Width of the third band of the optical superlattice −2.5 cos 6x − 2.5 cos 8x

An atom on the infinite line has H = −d²/dx² + V with V = −2.5 cos 6x − 2.5 cos 8x, of period π, in recoil units. Bound the width of band 3, counting the lowest as 1.

Bounds are rounded outwards (lower ones down, upper ones up). Percentages, and bounds on the width for this V, come from the printed numbers.

V is even, so by Floquet theory gap n lies between the levels aₙ and bₙ that grow out of cos nx and sin nx. Band 3 runs from max(a₂, b₂) to min(a₃, b₃), and bounding all four as below shows that these are b₂ and a₃. Adding the amplitudes gives V ≥ v = −5.

b₂ is the lowest level among sin 2x, sin 4x, sin 6x, …, where
V sin 2x = 1.25 sin 4x + 1.25 sin 6x − 1.25 sin 8x − 1.25 sin 10x
V sin 4x = 1.25 sin 2x + 1.25 sin 4x − 1.25 sin 10x − 1.25 sin 12x
V sin 6x = 1.25 sin 2x − 1.25 sin 12x − 1.25 sin 14x
Twice the mean of f(H − E)g, for f and g up to sin 6x, is the matrix

  [4 − E, 1.25, 1.25]
  [1.25, 17.25 − E, 0]
  [1.25, 0, 36 − E]

At E = 3.835 its pivots in Gaussian elimination (exact in sign) are 0.165, 3.95 and −0.0343. As one is negative, min–max gives b₂ < 3.835. On the omitted waves H − E ≥ q² + v − E, where q ≥ 8 is the wave number. So the Schur complement is at least the matrix minus Σ uuᵀ/(q² + v − E), with u each wave's column of couplings. For the lower bound take E = 3.792:

omitted | u | denominator
sin 8x | (−1.25, 0, 0) | 64 − 5 − 3.792 = 55.208
sin 10x | (−1.25, −1.25, 0) | 100 − 5 − 3.792 = 91.208
sin 12x | (0, −1.25, −1.25) | 144 − 5 − 3.792 = 135.208
sin 14x | (0, 0, −1.25) | 196 − 5 − 3.792 = 187.208

The entries that change are
(1, 1): 0.208 − 1.5625/55.208 − 1.5625/91.208 ≈ 0.162567
(1, 2): 1.25 − 1.5625/91.208 ≈ 1.232869
(2, 2): 13.458 − 1.5625/91.208 − 1.5625/135.208 ≈ 13.429313
(2, 3): 0 − 1.5625/135.208 ≈ −0.011556
(3, 3): 32.208 − 1.5625/135.208 − 1.5625/187.208 ≈ 32.188097

The pivots become 0.163, 4.08 and 0.495. As none is negative, b₂ ≥ 3.792.

a₃ is the second level among cos x, cos 3x, cos 5x, …, where
V cos x = −1.25 cos 5x − 2.5 cos 7x − 1.25 cos 9x
V cos 3x = −1.25 cos 3x − 1.25 cos 5x − 1.25 cos 9x − 1.25 cos 11x
V cos 5x = −1.25 cos x − 1.25 cos 3x − 1.25 cos 11x − 1.25 cos 13x
Up to cos 5x the matrix is

  [1 − E, 0, −1.25]
  [0, 7.75 − E, −1.25]
  [−1.25, −1.25, 25 − E]

At E = 7.662 its pivots are −6.66, 0.0880 and −0.183. As two are negative, a₃ < 7.662. For the lower bound take E = 7.622:

omitted | u | denominator
cos 7x | (−2.5, 0, 0) | 49 − 5 − 7.622 = 36.378
cos 9x | (−1.25, −1.25, 0) | 81 − 5 − 7.622 = 68.378
cos 11x | (0, −1.25, −1.25) | 121 − 5 − 7.622 = 108.378
cos 13x | (0, 0, −1.25) | 169 − 5 − 7.622 = 156.378

The entries that change are
(1, 1): −6.622 − 6.25/36.378 − 1.5625/68.378 ≈ −6.816658
(1, 2): 0 − 1.5625/68.378 ≈ −0.022851
(2, 2): 0.128 − 1.5625/68.378 − 1.5625/108.378 ≈ 0.090732
(2, 3): −1.25 − 1.5625/108.378 ≈ −1.264417
(3, 3): 17.378 − 1.5625/108.378 − 1.5625/156.378 ≈ 17.353591

The pivots become −6.82, 0.0908 and 0.0936. As only one is negative, a₃ ≥ 7.622.

So 3.787 ≤ a₃ − b₂ ≤ 3.87. With other numbers of waves in each sector:

waves | b₂ | a₃ | uncertainty/width | time
2 | [3.784, 3.884] | [7.59, 7.76] | 7.1% | 2 ms
3 | [3.792, 3.835] | [7.622, 7.662] | 2.2% | 2 ms
4 | [3.795, 3.810] | [7.622, 7.662] | 1.4% | 2 ms
5 | [3.79580, 3.79602] | [7.623, 7.641] | 0.48% | 3 ms
6 | [3.7958129, 3.7958229] | [7.624704, 7.624761] | 0.0017% | 2 ms
7 | [3.7958130, 3.7958203] | [7.6247055, 7.6247127] | 0.00038% | 2 ms

The width therefore lies in [3.8288852, 3.8288997], about 77% of the free value 9 − 4. Against a₃ ≈ 7.62471, the upper bound from three waves, 7.66109, is 0.03638 too high and the lower one, 7.62248, is 0.00223 too low. Using the smallest denominator throughout would leave it 0.05418 too low. Aronszajn's projection of V − v on the same waves leaves it 0.00153 too low.

A band's Wannier function is centred on x = 0 if its two edges have the same parity, and on π/2 otherwise (Kohn, Zak). Certified with up to 24 waves, and rounded outwards:

band | bottom | top | centre
1 | a₀ ≥ −0.138 | a₁ ≤ 0.786 | 0
2 | b₁ ≥ 0.914 | a₂ ≤ 3.766 | π/2
3 | b₂ ≥ 3.795 | a₃ ≤ 7.625 | π/2
4 | b₃ ≥ 10.112 | a₄ ≤ 14.867 | π/2
5 | b₄ ≥ 17.331 | a₅ ≤ 25.129 | π/2

Changing one amplitude:

amplitude of cos 8x | width of band 3
2.5 | [3.82, 3.83]
0 | [3.88, 3.89]
−1.25 | [3.86, 3.87]
−2.5 | [3.82, 3.83]
−5 | [3.70, 3.71]
−7.5 | [3.51, 3.52]